19 spin-polarized electrons on Haldane's sphere at 2l = 54 with V₃ repulsion

N = 19 spin-polarized electrons share the 55 orbitals of one Landau level on a sphere, a finite shell with l = 27. That is the value 2l = 3 N − 3 of Laughlin's ν = 1/3 state. With n_m the number of pairs of angular momentum 2l − m (m odd), and Haldane's pseudopotentials V_m as coefficients,
H = n₃.
Bound the ground-state energy E.

Bounds are rounded outwards (lower ones down, upper ones up). Gaps come from the printed numbers.

The 27 numbers n_m ≥ 0 sum to 171. Spread evenly over the pair states they give 11.86, the mean energy of all 2.8×10¹⁴ states. The occupations 1100000000000011111001111110000000000000000001111001100 of the L_z orbitals give E ≤ 5.73. An unrestricted determinant (0.7 s) gives E ≤ 4.21. Gaps to the best upper bound are given as shares of the 7.65 gained below that mean.

Minimizing ⟨H⟩ over mean n_m, under conditions that every state obeys, bounds E from below. The rank-k density multipole has the square G_k = 19 + 2 Σ R_k(m) n_m ≥ 0, where the 6j symbol in R_k(m) = 55(−1)^m{27 27 54−m; 27 27 k} makes it a polynomial in x = (54 − m)(55 − m)/1512 − 1: R₁ = x, R₂ = (1512 x² + x − 504)/1007.
The G_k with k ≤ 54 leave the bound at the trivial 0. So does the full linear program (8 s), which leaves a gap of 55%.

For cubic O, O†O + OO† has no three-body part, so it constrains the n_m too. Its positivity for O = a†a†a† (T1: 77 blocks up to 9×9, 0.4 s) leaves the bound as it is. Adding O = a†a†a (T2: 81 blocks up to 27×27, 1 s) leaves the bound as it is. In all, 0.00 ≤ E ≤ 4.21. The lower bound doesn't even rule out a zero-energy state.

The mean n_m for m ≤ 19 at each optimum, and the structure factor from all the unrounded n_m (uncertified):
m | x | spread evenly | linear program | best trial
1 | 0.89 | 12.32 | 17.98 | 10.42
3 | 0.75 | 11.86 | 0 | 4.21
5 | 0.62 | 11.40 | 29.88 | 9.67
7 | 0.49 | 10.94 | 0 | 13.25
9 | 0.37 | 10.48 | 16.53 | 15.05
11 | 0.25 | 10.02 | 13.51 | 14.55
13 | 0.14 | 9.56 | 0 | 11.88
15 | 0.03 | 9.10 | 0 | 9.38
17 | −0.07 | 8.64 | 17.41 | 7.32
19 | −0.17 | 8.18 | 0 | 5.77
G_k/19 for k = 1, …, 12, linear program: 0, 2.71, 0, 0, 0.99, 1.67, 0, 1.26, 0, 0, 0, 0.
Best trial: 0.04, 0.12, 0.21, 0.39, 2.18, 0.85, 0.46, 0.51, 0.54, 0.58, 0.63, 0.69.

Adding ⟨H⟩ ≤ 4.21 and extremizing each quantity proves that every ground state has 4.39 ≤ ⟨n₁⟩ ≤ 16.02, 0.62 ≤ ⟨G₅⟩ ≤ 60.03 and G₁ ≤ 40.7. As L(L + 1) = 756 G₁, its angular momentum is L ≤ 174, out of a possible 342.